First hole band in a continuum model of twisted bilayer MoSe₂ at 3°

Take a moiré period of 6.3 nm and a mass of 0.6 mₑ, rounded so that a wave p = (h, j), in reciprocal vectors 60° apart, costs 84|p|² = 84(h² + hj + j²) meV. Summing over g = (1, 0), (−1, 1), (0, −1), and with illustrative couplings, one valley's holes see −22 Σ cos(g·r + 50°) in layer 1 and −22 Σ cos(g·r − 50°) in layer 2. Tunnelling out of layer 2 multiplies by −13 Σ exp(iq·r), over q = (−1/3, −1/3), (2/3, −1/3), (−1/3, 2/3). Bloch vector k has p = k + G + K in layer 1 and k + G − K in layer 2, with K = (1/3, 1/3). G is any reciprocal vector. With bands E₁(k) ≤ E₂(k) ≤ …, bound the first one's width W and the gap Δ = min E₂ − max E₁, and test whether the band is topological.

Bounds not marked as approximate are rounded outwards (lower ones down, upper ones up), scaled squared distances up and margins down. Percentages and bounds on W and Δ come from the printed numbers.

The potential is at least −42.5 and the tunnelling at most 39 in norm, so H ≥ 84|p|² − 81.5. Using that on the waves beyond a cutoff, in the Schur complement, gives a lower matrix to set against Ritz's. At Γ and ±K, combine each wave with its turns by 120°, which takes (1, 0) to (−1, 1), and by 240°, weighted by 1, ωᵐ and ω²ᵐ, with ω = exp(2πi/3). H conserves this rotation index m, and the waves with |p|² ≤ 1/3 give these small matrices:

k | m | layer: diagonal entry | size of coupling | lowest level ≤ | with more waves
Γ | 0 | 1: 28 − 22 cos 50° ≈ 13.86; 2: 28 − 22 cos 50° ≈ 13.86 | 26 | −12.14 | [−19.45, −19.44]
Γ | 1 | 1: 28 − 22 cos 170° ≈ 49.67; 2: 28 − 22 cos 170° ≈ 49.67 | 13 | 36.67 | [21.66, 21.67]
Γ | 2 | 1: 28 − 22 cos 290° ≈ 20.48; 2: 28 − 22 cos 290° ≈ 20.48 | 13 | 7.48 | [5.59, 5.60]
K | 0 | 1: 28 − 22 cos 50° ≈ 13.86; 2: 0 | 13√3 | −16.62 | [−26.36, −26.35]
K | 1 | 1: 28 − 22 cos 290° ≈ 20.48 | – | 20.48 | [13.77, 13.78]
K | 2 | 1: 28 − 22 cos 170° ≈ 49.67 | – | 49.67 | [30.61, 30.62]

Inversion with the layers swapped gives −K the levels of K, with the same m. In the whole zone |k| ≤ 1/√3, and one lower matrix serves for all levels below 15 if the omitted waves lie higher:

waves | omitted waves at least | upper − lower for E₁ and E₂ at the corners
24 | 84(√(13/3) − 1/√3)² − 81.5 ≈ 109 | up to about 1.3
42 | 84(√(19/3) − 1/√3)² − 81.5 ≈ 234 | up to about 0.024
72 | 84(√(31/3) − 1/√3)² − 81.5 ≈ 503 | up to about 0.00010

The symmetry k → −k, the rotations and a mirror with complex conjugation leave 1/12 of the zone, a triangle with corners Γ = (0, 0), M = (1/2, 0) and K = (1/3, 1/3). Cut it into cells, and let μ ≤ E₁ be the lower matrix's least eigenvalue. For any point c, μ − 84|k − c|² is concave in k, so its least value at the corners bounds the whole cell. With rounded entries, four triangles give E₁ ≥ −27.85:

corners | μ there | c | 84 × squared distance to c | least difference
Γ, (1/4, 0), (1/6, 1/6) | −19.45, −22.95, −23.70 | (0.15, 0.12) | 4.62, 1.05, 0.28 | −24.07
(1/6, 1/6), (1/3, 1/12), K | −23.70, −25.00, −26.36 | (0.31, 0.25) | 3.32, 2.06, 0.80 | −27.16
(1/4, 0), M, (1/6, 1/6) | −22.95, −25.57, −23.70 | (0.38, 0.06) | 2.38, 0.91, 2.87 | −26.57
(1/3, 1/12), M, K | −25.00, −25.57, −26.36 | (0.41, 0.19) | 2.14, 2.28, 1.30 | −27.85

From above, freeze each cell's lowest state at its centre. Its energy is convex in k, so the corners prove E₁ ≤ −17.15:

corners | frozen state's energy there
Γ, (1/4, 0), (1/12, 1/12) | −17.15, −21.26, −20.60
(1/12, 1/12), (1/4, 0), (1/6, 1/6) | −20.28, −22.10, −23.05
(1/6, 1/6), M, K | −22.22, −23.21, −24.57
(1/4, 0), M, (1/6, 1/6) | −22.32, −24.06, −22.14

E₂ is bounded from below like E₁, after adding to the lower matrix a large multiple of the projector on the centre's lowest state, which has rank one. Conversely, E₁ ≤ −26.35361 at K, E₁ ≥ −19.44593 at Γ and E₂ ≤ 5.59901 at Γ, so Δ ≤ 25.04494 and W ≥ 6.90768. The slack is the distance to that, as a share of it. Now bisect the worst cell repeatedly, each half keeping its parent's bound if that is better. Here the corner values and distances aren't rounded.

triangles, at most | min E₁ ≥ | max E₁ ≤ | min E₂ ≥ | W ≤ | slack | time
4 | −27.74 | −17.15 | 4.27 | 10.59 | 53% | 0.2 s
16 | −26.392 | −19.445 | 5.598 | 6.947 | 0.57% | 0.7 s
64 | −26.35365 | −19.44525 | 5.59861 | 6.90840 | 0.010% | 1.4 s

So 6.90768 ≤ W ≤ 6.90840 and 25.04386 ≤ Δ ≤ 25.04494 meV. The band is isolated, with Δ/W ≥ 3.6, and has m = 0, 0 and 0 at Γ, K and −K. Up to sign, their sum is the Chern number modulo 3, so that is a multiple of 3, perhaps zero.

As the tunnelling varies from its 13 meV, these are the lowest state's m and the least margin by which it lies below the next:

tunnelling | Γ | K | −K
2 | 0, by 8.9 | 0, by 19 | 0, by 19
5 | 0, by 14 | 0, by 25 | 0, by 25
12 | 0, by 23 | 0, by 38 | 0, by 38
30 | 0, by 43 | 0, by 59 | 0, by 59